A donor in a parabolic wire

The confinement has ω_x = 0.75 and ω_y = 0.75. In effective atomic units and without spin, H = ½p² + (9/32)x² + (9/32)y² − 1/r. Enclose E, the second level with L_z = m = 0 and even parity under z → −z, in the 3D continuum.

Bounds, including intermediate ones, are rounded outwards (lower ones down, upper ones up). Gaps and percentages come from the printed numbers.

Expanded, H = H₀ − 1/r with H₀ = ½p² + (9/32)ρ², where ρ² = x² + y². Its transverse frequency is 0.75. Its spectrum in the sector starts at E₀ = 0.75.

Dropping the harmonic terms leaves the Coulomb level n = 2, so E ≥ −1/8. Giving 0.24p² to the attraction puts its level n = 2 at −0.125/0.48. Then H₀ − 0.24p² starts at 0.75·√0.52 ≥ 0.5408. Together, E ≥ 0.2803.

To prove E ≥ ε, show that H − ε has at most one negative eigenvalue. For a share t of the kinetic energy, write H − ε = [t(p² + λ²)/2 − 1/r] + W. The bracket is diagonal in the Sturmians, which are Coulomb functions with the common exponent λ and ⟨1/r⟩ = 1. Its entries are tλn − 1, with n = radial nodes + ℓ + 1, so only the first few are negative. If W ≥ 0, then W ≥ WP(PWP)⁻¹PW for any projector P (Aronszajn), and with P on a few Sturmians that leaves a finite matrix. For one function φ, with w = ⟨s, Wφ⟩ on each Sturmian s, the determinant changes sign, so that one negative eigenvalue is lifted, if ⟨φ, Wφ⟩ + Σw²/(tλn − 1) < 0. Sturmians left out of a table have w = 0.

Take t = 0.26, λ = 1.5 and ε = 0.35. Then H₀ − 0.13p² starts at 0.75·√0.74 ≥ 0.64517. That is at least ε + tλ²/2 = 0.6425, so W ≥ 0. For the single Sturmian φ with nℓ = 2s,
  Wφ = [2.22/r − 1.475 + (9/32)ρ²]φ.
The table has each operator's element between s and φ at λ = 1. By scaling, w is their sum with the weights −1.475/1.5 ≈ −0.98333 and 0.28125/1.5³ ≈ 0.083333, plus 2.22 for s = φ.
s (nℓ) | overlap | ρ² | w | tλn − 1 | w²/(tλn − 1)
1s | −√2/2 | −3√2 | 0.3418 | −0.61 | −0.1915
2s | 2 | 14 | 1.420 | −0.22 | −9.165
3s | −√6/2 | −8√6 | −0.4287 | 0.17 | 1.081
3d | 0 | 5√3 | 0.7217 | 0.17 | 3.064
4s | 0 | 9√2 | 1.061 | 0.56 | 2.010
4d | 0 | −6√2 | −0.7071 | 0.56 | 0.8928
5s | 0 | −√10 | −0.2635 | 0.95 | 0.07309
5d | 0 | √7 | 0.2205 | 0.95 | 0.05118
The last column and ⟨φ, Wφ⟩ = 1.420 add up to −0.76 < 0. That lifts one of the two negative eigenvalues, so E ≥ 0.35.

Now P takes all Sturmians with n ≤ N. The upper bound is Rayleigh–Ritz's in the same shells, with its own λ, and both are checked in interval arithmetic.
N | functions | λ | t | lower | upper | gap/binding | seconds, given λ
2 | 2 | 1.2 | 0.29 | 0.42 | 1.7 | 7.6 | 0.02
3 | 4 | 1.7 | 0.152 | 0.47 | 0.96 | 2.9 | 0.02
5 | 9 | 1.7 | 0.12 | 0.530 | 0.71 | 1.1 | 0.02
7 | 16 | 1.7 | 0.105 | 0.557 | 0.632 | 0.45 | 0.02
10 | 30 | 1.5 | 0.119 | 0.570 | 0.604 | 0.20 | 0.03
14 | 56 | 2 | 0.073 | 0.5761 | 0.5869 | 0.064 | 0.03
20 | 110 | 2 | 0.071 | 0.5807 | 0.58248 | 0.011 | 0.05
28 | 210 | 2.5 | 0.048 | 0.58177 | 0.581947 | 0.0011 | 0.1
40 | 420 | 2.5 | 0.0479 | 0.5819136 | 0.58191734 | 2.2e-5 | 1
51 | 676 | 3 | 0.034 | 0.58191685 | 0.58191697 | 7.1e-7 | 1
The binding energy obeys 0.16808303 ≤ E₀ − E ≤ 0.16808315, and relative gaps use its lower end. The earlier lower bounds fall short of the best upper one by 421% (free atom), 179% (shared kinetic energy) and 138% (one-function projection).

Keeping only the lowest angular momenta, at N = 28 and the same λ, with t searched afresh:
max ℓ | its weight in ψ at N = 51 (uncertified) | lower | upper
0 | 0.1953 | 0.32 | 1.35
2 | 0.4399 | 0.483 | 0.85
4 | 0.2212 | 0.553 | 0.69
6 | 0.0889 | 0.560 | 0.628
8 | 0.0339 | 0.567 | 0.604

The best Ritz function's moments (uncertified) are ⟨1/r⟩ ≈ 0.296, ⟨ρ²⟩ ≈ 1.30 and ⟨z²⟩ ≈ 22.5.

Other levels, bounded the same way:
sector | level | lower | upper | level − E ≥ | ≤
m = 0, odd in z | 1 | 0.46809 | 0.46810 | −0.11383 | −0.11381
m = 1, even in z | 1 | 0.96465 | 0.96466 | 0.38273 | 0.38275
m = 1, odd in z | 1 | 1.27113 | 1.27114 | 0.68921 | 0.68923
m = 0, even in z | 1 | −0.18536 | −0.18535 | −0.76728 | −0.76726

Varying a factor on the confining frequencies:
factor | E₀ | binding at least | at most
0.3 | 0.225 | 0.14992 | 0.14993
0.7 | 0.525 | 0.16133 | 0.16134
1 | 0.75 | 0.16808 | 0.16809
1.4 | 1.05 | 0.17496 | 0.17500